Matching powers in a factorization for a sech-type well in three-dimensional hyperbolic space

(a) A particle in three-dimensional hyperbolic space of curvature −1 has H = −∇² + V with V = (21/4) sech²r − 9 sech⁴r − 9 sech⁶r (ħ²/2m = 1), where r is the distance from a fixed point. E₀ is its lowest energy. Choose the factorization so as to cancel as much of V as possible. Does it give E₀ exactly?
(b) As in (a), with V = 6 sech²r − 18 sech⁴r − 9 sech⁶r.

Bounds are rounded outwards (lower ones down, upper ones up). Percentages come from the rounded numbers as printed.

(a) The ground state has no node, so work among radial states. Here ∇²ψ = ψ″ + 2ψ′ coth r, with weight sinh²r. Put y = sech²r ∈ (0, 1], so that y′ = −2y tanh r, tanh²r = 1 − y and V = 21y/4 − 9y² − 9y³.

For real W(r), integrating ‖ψ′ + Wψ‖² by parts gives H = A†A + U, with A = d/dr + W and U = V + div W − W², where div W = W′ + 2W coth r. As A†A ≥ 0, E₀ ≥ inf U, and a number lies under U if the difference can be written with no negative term. Take W = (b + ay) tanh r, and cancel the coefficients in U of
  y³: a² − 9 = 0, take a = 3
  y²: −a² + 2ab + 3a − 9 = 6b − 9 = 0, so b = 3/2

With W = (3/2 + 3y) tanh r,
  div W = 3 + 3y/2 + 9y² and W² = 9/4 + 27y/4 − 9y³
  U = 3/4
is constant. A annihilates χ = exp(−∫W), and W → 3/2 as r → ∞, so χ is normalizable. So E₀ = 3/4 exactly.

For comparison: take ψ = (1 + 4y)φ with φ = (sech r)^(3/2), so that ψ′/φ = (−3/2 − 14y) tanh r. Averaging over the normalized φ², ⟨yⁿ⁺¹⟩/⟨yⁿ⟩ = (2n + 1)/(2(n + 2)), so ⟨y⟩ = 1/4, ⟨y²⟩ = 1/8, ⟨y³⟩ = 5/64, ⟨y⁴⟩ = 7/128 and ⟨y⁵⟩ = 21/512. Then
  norm = ⟨1 + 8y + 16y²⟩ = 1 + 2 + 2 = 5
  kinetic = ⟨9/4 + 159y/4 + 154y² − 196y³⟩ = 9/4 + 159/16 + 77/4 − 245/16 = 129/8
  potential = ⟨21y/4 + 33y² + 3y³ − 216y⁴ − 144y⁵⟩ = 21/16 + 33/8 + 15/64 − 189/16 − 189/32 = −771/64
and E₀ ≤ (129/8 − 771/64)/5 = 261/320 < 0.816. That is too high by 26% of the binding energy (0.250 below the continuum at 1).

(b) Put y = sech²r ∈ (0, 1], so that y′ = −2y tanh r, tanh²r = 1 − y and V = 6y − 18y² − 9y³.

Take W = (b + ay) tanh r, and cancel the coefficients in U of
  y³: a² − 9 = 0, take a = 3
  y²: −a² + 2ab + 3a − 18 = 6b − 18 = 0, so b = 3

With W = (3 + 3y) tanh r,
  div W = 6 + 3y + 9y² and W² = 9 + 9y − 9y² − 9y³
  U = −3
is constant. A annihilates χ = exp(−∫W), and W → 3 as r → ∞, so χ is normalizable. So E₀ = −3 exactly.

For comparison: the state ψ = (sech r)^a has ⟨yⁿ⁺¹⟩/⟨yⁿ⟩ = 2(a + n − 1)/(2a + 2n + 1), and kinetic energy 3a²/(2a + 1). So ⟨H⟩ = 3a²/(2a + 1) + 12(a − 1)/(2a + 1) − 72a(a − 1)/((2a + 1)(2a + 3)) − 72a(a + 1)(a − 1)/((2a + 1)(2a + 3)(2a + 5)), which has a minimum near a = 4.89, and a = 5 gives E₀ ≤ 75/11 + 48/11 − 1440/143 − 576/143 = −417/143 < −2.916. That is too high by 2.1% of the binding energy (4.00 below the continuum at 1).